Ground-state conditions on ⟨X⟩ for the transverse-field Ising ferromagnet on a six-coordinated trigonal net, J = (−0.4, −1, −0.2), h = 1

Spins 1/2 with Pauli matrices X, Y, Z sit on an infinite six-coordinated trigonal net. Its 3D cell has six sites (A1 to A6), and A2(1,0,0) is A2 shifted by (1,0,0) cells. Each cell's 18 bonds form three symmetry classes:
class 1, J₁ = −0.4: A1–A2, A1–A2(1,0,0), A3–A4, A3–A4(−1,0,0), A5–A6, A5–A6(−1,0,0) (making chains)
class 2, J₂ = −1: A1–A3(1,1,0), A1–A5(−1,1,−1), A2–A4(0,−1,0), A2–A6(0,−1,1), A3–A5(−1,0,−1), A4–A6(−1,0,1) (making chains)
class 3, J₃ = −0.2: A1–A6, A1–A6(−1,0,0), A2–A3, A2–A3(1,0,0), A4–A5, A4–A5(−1,0,0) (making chains)
H = Σ J ZᵢZⱼ − h Σ Xᵢ counts each bond once, with h = 1. Bound x, the mean of ⟨X⟩ over the sites, from both sides, for every periodic state that has the least energy per site, e.

Bounds and ranges are rounded outwards (lower ends down, upper ends up). Widths and percentages come from the printed numbers.

Let z₁, z₂, z₃ be the means of ⟨ZZ⟩ over each class and x that of ⟨X⟩ over the sites. Then e = −0.4 z₁ − z₂ − 0.2 z₃ − x. A ground state is stationary, ⟨[H, O]⟩ = 0 for any local O. It is also stable, ⟨P†[H, P]⟩ ≥ 0, as no local operator P can lower its energy (Bratteli–Kishimoto–Robinson). Both conditions are linear in the state, so they survive averaging over symmetries.

Call A1 site 0 and its neighbours A2, A2(1,0,0), A3(1,1,0), A5(−1,1,−1), A6, A6(−1,0,0) sites 1 to 6. Then
  [H, Z₀]/2i = Y₀
  [H, Y₀]/2i = −Z₀ + 0.4 X₀Z₁ + 0.4 X₀Z₂ + X₀Z₃ + X₀Z₄ + 0.2 X₀Z₅ + 0.2 X₀Z₆
For P = aZ₀ + ibY₀, stability reads a²(x) + 2ab(1) + b²(x + 0.8 z₁ + 2z₂ + 0.4 z₃) ≥ 0 for all real a and b. So x > 0 and, since |⟨ZZ⟩| ≤ 1, the determinant gives x² + 3.2 x ≥ 1. That alone proves x ≥ 0.286.
Stationarity of Y₀Z₁, with equivalent strings merged, is
  0.4 x + ⟨Y₀Y₁⟩ − z₁ + 0.4 ⟨X₀Z₁Z₂⟩ + ⟨X₀Z₁Z₃⟩ + ⟨X₀Z₁Z₄⟩ + 0.2 ⟨X₀Z₁Z₅⟩ + 0.2 ⟨X₀Z₁Z₆⟩ = 0.

Any state bounds e from above. These repeat a unit along the given cell vectors, perhaps with commuting or disjoint gates on top, so that interval arithmetic can evaluate them on the infinite lattice.
optimized unit | repeated by | e ≤
six unentangled spins | (1,0,0) (0,1,0) (0,0,1) | −1.7562
six spins with 18 commuting gates exp(−iθSᶻSᶻ), one a bond, in local axes | (1,0,0) (0,1,0) (0,0,1) | −1.7574
two 12-site clusters | (2,1,−1) (1,0,1) (1,−1,0) | −1.7572
two 12-site clusters joined by three 4-site gates | (2,1,−1) (1,0,1) (1,−1,0) | −1.7573

The matrix ⟨P†Q⟩ over any list of operators is positive semidefinite in every state. A ground state averaged over symmetries keeps its energy, so entries can be equated under translations and 6 point operations, and many vanish or coincide by spin symmetries and time reversal. Optimizing over the remaining entries, or moments, is a semidefinite program, whose dual certificate is verified in interval arithmetic. The list is centred on A1, with 1 included, and reach is the sum of an operator's sites' distances from the centre, in bonds. This positivity uses X, Y, Z to reach 1 (21); H's own bond strings to reach 1 (6); other Pauli strings on bonds to reach 1 (48). Stability uses X, Y, Z to reach 1 (21); bond strings to reach 1 (54). The equations come from those short products O of two listed operators whose commutator needs no new moment. Each row minimizes and maximizes x, and also e where no trial energy is assumed.
row | constraints | moments | equations | x | width, of the possible 2 | e | seconds for x
1 | positivity, and e at most the unentangled state's | 154 | 0 | 0.255 to 0.436 | 9.1% | ≥ −1.7669 | 0.1
2 | positivity, and e at most the best trial state's | 154 | 0 | 0.260 to 0.431 | 8.6% | ≥ −1.7669 | 0.1
3 | positivity and stationarity, with no trial state | 154 | 6 | −0.915 to 0.915 | 92% | −1.7669 to 1.7669 | <0.1
4 | row 3, and stability for P on one site | 154 | 6 | 0.312 to 0.915 | 30% | −1.7669 to −1.0075 | 0.1
5 | row 3, and stability for sums of one-site operators | 280 | 32 | 0.312 to 0.866 | 28% | −1.7658 to −1.1045 | 0.2
6 | row 5, with bond strings in those sums | 1038 | 122 | 0.317 to 0.853 | 27% | −1.7600 to −1.1843 | 2
7 | row 6 without stationarity | 1038 | 0 | 0.317 to 0.869 | 28% | −1.7602 to −1.1650 | 2
8 | row 6, and e at most the best trial state's | 1038 | 122 | 0.317 to 0.333 | 0.80% | ≥ −1.7600 | 2
9 | row 8 with longer lists | 3100 | 122 | 0.317 to 0.330 | 0.65% | ≥ −1.7593 | 25

Row 9 takes X, Y, Z to reach 2 (99); H's own bond strings to reach 4 (44) for positivity. The trial energy alone (row 2) leaves a window of 0.171, stability and stationarity alone (row 6) leave 0.536, and together (row 8) they leave 0.016. With no wavefunction at all, the conditions prove e ≤ −1.1843, which is weaker than even the unentangled state.

The rows' certificates aren't printed. Row 9 gives the best lower bound on e, and a trial state the best upper one. So −1.7593 ≤ e ≤ −1.7574. Quantum Monte Carlo on 1728 sites at temperature 1/10 gives an uncertified −1.7573 ± 0.0004, which is 0.0001 above the upper bound, but within its error of it.
The result is 0.317 ≤ x ≤ 0.330, from row 9. The unentangled state has 0.312, which is ruled out, and the best trial state has 0.317. Row 8 also bounds other symmetry-averaged means:
mean | proved range
z₁ | 0.886 to 0.900
z₂ | 0.891 to 0.902
z₃ | 0.879 to 0.900
ZZ on A1–A5 (2 steps apart) | 0.873 to 0.901
ZZ on A1–A2(0,1,0) (2 steps apart) | 0.876 to 0.900

At other fields, row 6 needs no trial state to give:
h | x | e | width of e's range, relative to its lower end
0.25 | 0.078 to 0.708 | −1.6098 to −0.4531 | 72%
0.5 | 0.156 to 0.763 | −1.6393 to −0.7000 | 57%
0.75 | 0.236 to 0.812 | −1.6891 to −0.9441 | 44%
1.25 | 0.399 to 0.885 | −1.8535 to −1.4213 | 23%
1.5 | 0.483 to 0.909 | −1.9713 to −1.6575 | 16%
2 | 0.653 to 0.941 | −2.2836 to −2.1318 | 6.6%